Second-order bounds on the spatial extent of ClO₂⁺

ClO₂⁺ lies in the yz plane, with z pointing from Cl along the bisector of its two equal bonds. It has Cl–O = 1.45 Å and ∠OClO = 121°. Ĥ is the Coulomb Hamiltonian of 10 electrons (22 more are frozen) in 9 orbitals: 4b₂² 2b₁² 5b₂² 8a₁² 1a₂² of Hartree–Fock (RHF) in cc-pVDZ, and the span of their 4 most occupied MP2 natural virtuals. Its rounded integrals define a finite-basis problem, not the continuum one. Energies are in Eh, with totals counted from E(RHF) = −608.546 Eh. The Fock levels are 4b₂ −1.070 (79% on O), 2b₁ −1.056 (63% on Cl), 5b₂ −0.882 (100% on O), 8a₁ −0.865 (82% on O), 1a₂ −0.821 (100% on O), 3b₁ −0.305 (64% on O), 9a₁ 0.022 (57% on O), 6b₂ 0.126 (55% on Cl) and 10a₁ 0.737. Percentages are uncertified weights of orbitals on sets of like atoms and, below, of vectors in excitations i → a of the RHF determinant (only the largest are listed).

ψ is the lowest of 1374 ¹A₁ states (in C₂v), and A is the spatial extent, Σr² over the 10 active electrons, about the centre of nuclear charge (in a₀²). Operators are projected on these states. Enclose ⟨A⟩ in ψ with a width quadratic in the error of the trial states φ: configuration interaction with at most a given number of unpaired electrons, the seniority. A sharp floor under the second level may be used. Bounds are rounded outwards. Widths are taken from the printed bounds; other table entries, intermediate steps and diagnostics use unrounded values.

As exceptions, shares of the width and ratios quoted in the text come from the printed numbers. The bound s on the sine of φ's angle to ψ is rounded up.

The one-electron matrix of A has the rounded eigenvalues 3.84, 4.93, 5.11, 6.95, 7.52, 7.66, 7.67, 7.82, 9.01. Filling the unrounded ones from either end with 5 pairs gives A₋ = 56.6 ≤ A ≤ A₊ = 79.4. The second ¹A₁ level (40% 1a₂² → 3b₁²), rounded down, is β = 0.191. A verified Cholesky factorization of Ĥ − β plus a rank-one term proves that only ψ lies below it (this step needs the whole matrix, and is not timed below). Let E and a be the means in φ, r = (Ĥ − E)φ, σ = ‖r‖ and f = (A − a)φ. By Temple and Eckart, the sine of φ's angle to ψ is at most s = σ/√(σ² + (β − E)²).

For x ⊥ φ, subtracting [Ĥ, |x⟩⟨φ| − |φ⟩⟨x|] from A leaves ⟨A⟩ unchanged since ψ is an eigenstate (the hypervirial theorem). In φ, the mean becomes a′ = a − 2⟨r, x⟩ and the spread ρ = ‖f − Kx‖, where K is Ĥ − E projected off φ. Splitting ψ along and across φ then puts ⟨A⟩ between a′ ∓ 2sρ + s²(A∓ − a′ ∓ 2σ‖x‖), and solving Kx ≈ f removes the term linear in s.

Seniority 6 has E = −0.1788 and σ = 0.03861, so s = 0.03861/√(0.03861² + 0.3698²) ≈ 0.104. It has a = 71.777, ‖f‖ = 2.902 and ⟨r, f⟩ = −8.28×10⁻⁶. On f, K has mean 0.80530 and root mean square 0.91988, so the best multiple is x = (0.80530/0.91988²) f = 0.952 f, with ρ = 2.902×√(1 − (0.80530/0.91988)²) ≈ 1.40. With x minimizing ρ among m vectors f, Kf, …:
m | ms | ρ | ‖x‖ | a′ | 2sρ | lower | upper
0 | – | 2.90 | 0 | 71.777 | 0.603 | 71.0 | 72.5
1 | 10 | 1.40 | 2.76 | 71.777 | 0.291 | 71.32 | 72.16
2 | 23 | 0.831 | 3.79 | 71.776 | 0.173 | 71.43 | 72.04
4 | 39 | 0.438 | 4.56 | 71.779 | 0.0909 | 71.52 | 71.96
8 | 57 | 0.0644 | 5.08 | 71.779 | 0.0134 | 71.59 | 71.88
16 | 78 | 0.00134 | 5.10 | 71.779 | 0.000278 | 71.61 | 71.87
32 | 120 | 7.80×10⁻⁷ | 5.10 | 71.779 | 1.62×10⁻⁷ | 71.61 | 71.87

At m = 8 the bounds are 71.779 − 0.0134 − 0.0108×(15.18 + 0.39) and 71.779 + 0.0134 + 0.0108×(7.62 + 0.39). The two terms in ρ are then 9.2% of the width, against 80% at m = 0. The last x is 63% 2b₁ → 3b₁, 12% 1a₂² → 3b₁² and 5.3% 4b₂ → 6b₂, and its largest contributions to a′ − a are 0.00092 (4b₂ 2b₁ 5b₂ 8a₁ 1a₂ → 3b₁² 9a₁ 6b₂ 10a₁) and 0.00056 (4b₂ 5b₂ 8a₁ 1a₂ → 3b₁ 9a₁ 6b₂ 10a₁).

Diagonalization gives 71.78, from which these errors are counted. Each row uses the first m within 15% of its best width (before clipping to A's range), and the last column divides its width by 0.694, the distance from RHF's 72.472 to the uncertified true 71.778 (A₋ or A₊ marks a bound no better than that):
φ | dimension | σ | s | error of a | of the last a′ | width at m = 0 | m used | lower | upper | relative width
RHF | 1 | 0.554 | 0.946 | 0.69 | −0.21 | 23 | 0 | A₋ | A₊ | 33
seniority 0 | 126 | 0.390 | 0.815 | 0.39 | 0.14 | 23 | 0 | A₋ | A₊ | 33
seniority 2 | 371 | 0.363 | 0.782 | −0.10 | 0.27 | 22 | 1 | 58 | A₊ | 31
seniority 4 | 1031 | 0.0701 | 0.187 | 0.00011 | 0.0031 | 3.1 | 8 | 71.20 | 72.10 | 1.3
seniority 6 | 1346 | 0.0386 | 0.104 | −0.00072 | 0.00076 | 1.5 | 8 | 71.59 | 71.88 | 0.42

For RHF and seniority 0 the commutator gains less than 15%. From seniority 0 to seniority 6, s falls 7.8-fold, the plain width 15-fold and the corrected one 79-fold. The RHF value, 72.472, is first excluded by seniority 4, and seniority 6 proves that correlation in this space lowers ⟨A⟩ by 0.60 to 0.87 a₀². Of the uncertified shift, −0.694, changes of occupation (chiefly 8a₁ −0.040, 1a₂ −0.139, 3b₁ +0.165, 9a₁ +0.041 and 6b₂ +0.043) supply −0.386. The other −0.308 is off-diagonal, A_pq times the density matrix, with its largest term from 2b₁–3b₁ (2×1.76×(−0.0897) ≈ −0.32).